Weighted clusters for the spin-1/2 Heisenberg model in a field on a 1/4-depleted body-centred cubic lattice, J = (0.6, 0.4, 1, 1), h = 0.8

Spins 1/2 sit on an infinite body-centred cubic lattice with 1/4 of its sites removed. Its 3D cell has six sites (A, B1, B2, C, D1, D2), and B2(1,0,0) is B2 shifted by (1,0,0) cells. Each cell's 16 bonds form four symmetry classes:
class 1, J₁ = 0.6: B1–B2, B1–B2(1,0,0), B1–B2(0,−1,0), B1–B2(1,−1,0) (making sheets)
class 2, J₂ = 0.4: A–C, A–C(−1,0,0), A–C(0,1,0), A–C(−1,1,0) (making sheets)
class 3, J₃ = 1: B1–D2, B1–D2(1,0,0), B2–D1, B2–D1(1,0,0) (making chains)
class 4, J₄ = 1: A–D1(0,0,1), A–D1(1,0,1), A–D2, A–D2(1,0,0) (making one-dimensional strands)
H = Σ J Sᵢ·Sⱼ − h Σ Sᶻᵢ counts each bond once, with h = 0.8 and ħ = 1. Bound the ground-state energy per site, e.

Bounds are rounded outwards (lower ones down, upper ones up), and the levels in the term-by-term sum down. Gaps and percentages come from the printed numbers.

Let c₁, c₂, c₃, c₄ be the means of ⟨S·S⟩ over each class and m(A), m(B), m(C), m(D) those of ⟨Sᶻ⟩ over each letter's sites. Then e = 0.4 c₁ + (4/15)c₂ + (2/3)c₃ + (2/3)c₄ − (2/15)m(A) − (4/15)m(B) − (2/15)m(C) − (4/15)m(D). Let each bond take the field (1/7)|J| from an A site, (2/11)|J| from a B site, 0.5 |J| from a C site and 0.2 |J| from a D site. One bond splits by its total Sᶻ, with levels −0.45, 0.15, 9/220, 57/220 in class 1; −0.1 ± √(0.2² + (1/14)²), −1/35, 8/35 in class 2; −0.25 ± √(0.5² + (1/110)²), 13/220, 97/220 in class 3; −0.25 ± √(0.5² + (1/35)²), 11/140, 59/140 in class 4. Term by term, e ≥ −(2/3) × 0.45 − (2/3) × 0.3124 − (2/3) × 0.7501 − (2/3) × 0.7509 > −1.5090.

Any state bounds e from above. These repeat a unit along the given cell vectors, perhaps with commuting or disjoint gates on top, so that interval arithmetic can evaluate them on the infinite lattice.
optimized unit | repeated by | e ≤
twelve unentangled spins | (1,0,0) (1,−1,−2) (0,1,0) | −0.5639
twelve spins with 32 commuting gates exp(−iθSᶻSᶻ), one a bond, in local axes | (1,0,0) (1,−1,−2) (0,1,0) | −0.6612
one 12-site cluster | (1,0,0) (1,−1,−2) (0,1,0) | −0.6103
one 12-site cluster joined by three 4-site gates | (1,0,0) (1,−1,−2) (0,1,0) | −0.6463

For Anderson's cluster bound, spread one cell's total couplings, 2.4 for c₁, 1.6 for c₂, 4 for c₃, 4 for c₄, −0.8 for m(A), −1.6 for m(B), −0.8 for m(C) and −1.6 for m(D), over the matching terms in a cluster, to make an operator W. Averaged over its symmetry copies, ⟨W⟩ = 6e in the ground state, so e ≥ λ/6 for its lowest eigenvalue λ. The weights can be tuned, and other terms added with weights that cancel over equivalent places, since neither changes that average. These are five of 29 clusters tried with tuned weights, each the best trade-off of bound and simplicity in its size range, except IV, picked as a weaker contrast:
I, D1 with its four neighbours and four further sites: D1, A(0,0,−1), A(−1,0,−1), B2, B2(−1,0,0), B1(−1,0,0), B1(−1,1,0), C(−1,0,−1), C(−1,1,−1)
II, D1 with its four neighbours and six further sites: D1, A(−1,0,−1), A(0,0,−1), B2(−1,0,0), B2, D1(−1,0,0), B1(−1,0,0), B1(−1,1,0), C(−1,0,−1), C(−1,1,−1), D2(0,0,−1)
III, a class-3 bond with its eight neighbours and two further sites: B1, D2, D2(1,0,0), A, B1(−1,0,0), A(−1,0,0), B2, B2(0,−1,0), B2(1,0,0), B2(1,−1,0), C(−1,0,0), C(−1,1,0)
IV, D1 with its four neighbours and seven further sites: D1, A(0,0,−1), A(−1,0,−1), D2(0,0,−1), B2, B2(−1,0,0), B1(−1,0,0), B1(−1,1,0), C(0,0,−1), C(0,1,−1), C(−2,0,−1), C(−2,1,−1)
V, a class-3 bond with its eight neighbours and four further sites: B1, D2, D2(1,0,0), A, B1(−1,0,0), A(−1,0,0), B2, B2(0,−1,0), B1(1,0,0), B2(1,0,0), B2(1,−1,0), D1(0,0,1), C(−1,0,0), C(−1,1,0)

The table has certified lower bounds on e, with the number of free weights in brackets. The gap is from a row's best bound to the best trial state's energy, relative to that energy's magnitude, 0.6612.
cluster | sites | bonds by class | equal weights | tuned weights | added pair terms | added three-site terms | gap | seconds
I | 9 | 4+4+2+2 | −0.8345 | −0.8015 (1) | none free | none free | 21% | 0.6
II | 11 | 4+4+3+5 | −0.8568 | −0.7661 (13) | −0.7599 (41) | −0.7585 (176) | 15% | 22
III | 12 | 6+4+3+3 | −0.8739 | −0.7501 (12) | −0.7410 (44) | not run | 12% | 4
IV | 12 | 4+4+2+4 | −0.8702 | −0.7851 (3) | −0.7839 (7) | −0.7816 (29) | 18% | 5
V | 14 | 8+4+4+5 | −0.8484 | −0.7353 (18) | −0.7231 (70) | not run | 9.4% | 47
On V, tuned weights close 60% of the gap from −0.8484 and added pair terms 6.5%. The 11 sites of II beat the 12 of IV by 0.0231.

Number the sites of IV from 1 to 12. Each row's terms share its weight evenly.
for | terms | equal weight | mean in a ground state of that W | tuned weight
c₁ | 5–7, 5–8, 6–7, 6–8 | 2.4 | −0.383 | 2.4
c₂ | 2–9, 2–10, 3–11, 3–12 | 1.6 | −0.365 | 1.6
c₃ | 1–5, 1–6 | 4 | −0.439 | 4
c₄ | 1–2, 1–3 | 2 | −0.225 | 3.5
c₄ | 2–4, 3–4 | 2 | −0.415 | 0.5
m(A) | 2, 3 | −0.8 | −0.308 | −0.8
m(B) | 5, 6 | −0.8 | −0.257 | −1.4
m(B) | 7, 8 | −0.8 | 0.363 | −0.2
m(C) | 9, 10, 11, 12 | −0.8 | 0.450 | −0.8
m(D) | 1 | −0.8 | 0.256 | −1.7
m(D) | 4 | −0.8 | 0.350 | 0.1
Equal weights let m(B) be −0.257 on site 5 but 0.363 on the equivalent site 7. Tuning gives these two terms the weights −0.70 and −0.10, and both means become 0.026 in a mixture of the tuned W's lowest states. For total Sᶻ = 0, 1, 2, 3, 4, W's lowest levels are −4.5965, −4.7033, −4.7117, −4.3648, −3.7827, and no other sector goes below the least of them. With these rounded weights, interval Cholesky factorization proves W ≥ −4.7118, so e ≥ −0.7853. The table's −0.7851 comes from a separate certificate, with the weights tuned to seven decimals.

That optimum still tells apart operators that the lattice makes equivalent. Added terms equalize the set below, the best of up to four tried, using one of the four further free weights.
added terms | mean beforehand | weight
SˣSˣ + SʸSʸ on 1–9, 1–10, 1–11, 1–12 | 0.085 | −0.41
SˣSˣ + SʸSʸ on 4–9, 4–10, 4–11, 4–12 | 0.114 | 0.41
The eleven earlier weights are now 2.4, 1.6, 4, 3.41, 0.59, −0.8, −1.43, −0.17, −0.8, −1.72, 0.12. With this rounding, W ≥ −4.7041, so e ≥ −0.7841, a gain of 0.0012. The table's −0.7839 comes from a separate certificate, with all seven free weights tuned to seven decimals.

The best lower bound is the table's entry for V with added pair terms, whose certificate isn't printed. So −0.7231 ≤ e ≤ −0.6612, which is 0.0973 to 0.1592 below the unentangled state's −0.5639.
uncertified mean | optimum of cluster V | best trial state | difference × coefficient in e
c₁ | −0.3011 | −0.2726 | 0.0114
c₂ | −0.2719 | −0.2184 | 0.0143
c₃ | −0.3184 | −0.2865 | 0.0213
c₄ | −0.3440 | −0.3118 | 0.0215
m(A) | −0.1255 | −0.1476 | 0.0029
m(B) | 0.0354 | 0.0360 | −0.0002
m(C) | 0.3910 | 0.4028 | −0.0016
m(D) | 0.1639 | 0.1928 | −0.0077
The last column adds up to 0.0619, which is cluster V's gap.

Retuning cluster III, without added terms, at other values of h gives these bounds, beside some of its uncertified means:
h | e ≥ | m(A) | m(B) | m(C) | m(D)
0.2 | −0.7051 | −0.06 | 0.004 | 0.18 | 0.05
0.4 | −0.7156 | −0.09 | 0.02 | 0.28 | 0.09
0.6 | −0.7310 | −0.10 | 0.03 | 0.33 | 0.11
1 | −0.7722 | −0.12 | 0.06 | 0.39 | 0.16
1.2 | −0.7978 | −0.11 | 0.09 | 0.40 | 0.18
1.6 | −0.8602 | −0.08 | 0.15 | 0.43 | 0.20
Used as a trial state at another h, the original ground state has energy e + (−(1/6)m(A) − (1/3)m(B) − (1/6)m(C) − (1/3)m(D))(h − 0.8), which can't be below that row's bound. Since e ≤ −0.6612, h = 1.6 gives (1/6)m(A) + (1/3)m(B) + (1/6)m(C) + (1/3)m(D) ≤ (−0.8602 + 0.6612)/(−0.8) ≤ 0.249 and h = 0.2 gives (1/6)m(A) + (1/3)m(B) + (1/6)m(C) + (1/3)m(D) ≥ (−0.7051 + 0.6612)/0.6 ≥ −0.074.